Ground-state phase diagram of the lattice gas on the centred rectangular lattice

The infinite centred rectangular lattice consists of the integer points (x, y) with x + y even, with metric R² = x² + 2y². Each site has an occupation n = 0 or 1, and H = Σ V nᵢnⱼ + Σ W nᵢnⱼnₖ − Σ μ nᵢ, counting each pair once, with couplings labelled by symmetry class. W acts on every image of the triangle (0,0), (2,0), (1,1) (2 per site).

class | R² | example | pairs per site
1 | 3 | (0,0) to (1,1) | 2

Bound the ground-state energy per site, E₀, for all real V₁, W and μ.

With spatial averages θ = ⟨n⟩, P = ⟨nᵢnⱼ⟩ and T = ⟨nᵢnⱼnₖ⟩, the energy per site is E = −μθ + 2V₁P₁ + 2WT. An inequality that holds in every state of a small cluster can be averaged over all the cluster's symmetry images. That makes it a linear constraint on these moments in any configuration, periodic or not. Below, a, b, c, … are the values on a cluster's sites, in order, and brackets give the classes of their pairs.

On the pair a (0,0), b (1,1) [in class 1], L₁ = ⟨(1−a)(1−b)⟩ = 1 − 2θ + P₁ ≥ 0.
On the triangle a (0,0), b (2,0), c (1,1) [ac, bc in class 1; abc in T], ⟨ac(1−b) + bc(1−a)⟩ = 2P₁ − 2T, so L₂ = P₁ − T ≥ 0.
On the sites of L₂, L₃ = ⟨c(1−a)(1−b)⟩ = θ − 2P₁ + T ≥ 0.

These, with the obvious T ≥ 0, enclose a polytope with 4 vertices. As E is linear, its least value at a vertex bounds E₀ from below.

vertex | k with Lₖ = 0 | θ | P₁ | T | E
I | 1, 2, 3 | 1 | 1 | 1 | 2V₁ + 2W − μ
II | 2, 3 | 0 | 0 | 0 | 0
III | 1, 2 | 1/2 | 0 | 0 | −μ/2
IV | 1, 3 | 2/3 | 1/3 | 0 | (2V₁ − 2μ)/3

Periodic structures realize these:
I: the full lattice.
II: the empty lattice.
III: particles only where x ≡ 0 mod 2 (2-site cell).
IV: vacancies only where x ≡ 0 mod 3 (3-site cell).

As all 4 are realized, the bound is always exact. A realized vertex is a ground state wherever no adjacent vertex (in brackets) is lower:
I: μ ≥ 2V₁ + 2W (II), μ ≥ 4V₁ + 4W (III), μ ≥ 4V₁ + 6W (IV).
II: 2V₁ + 2W ≥ μ (I), μ ≤ 0 (III), V₁ ≥ μ (IV).
III: 4V₁ + 4W ≥ μ (I), μ ≥ 0 (II), 4V₁ ≥ μ (IV).
IV: 4V₁ + 6W ≥ μ (I), μ ≥ V₁ (II), μ ≥ 4V₁ (III).

The last table starts from the box in which each moment has its own range, and admits the Lₖ by cluster size. It counts the region's vertices and those that a structure realizes. The searches whose results were kept took under 0.01 s, with candidate clusters and inequalities already listed.

inequalities | vertices | realized | relative volume
none | 8 | 2 | 36.0
up to 2 sites | 8 | 3 | 27.0
up to 3 sites | 4 | 4 | 1.00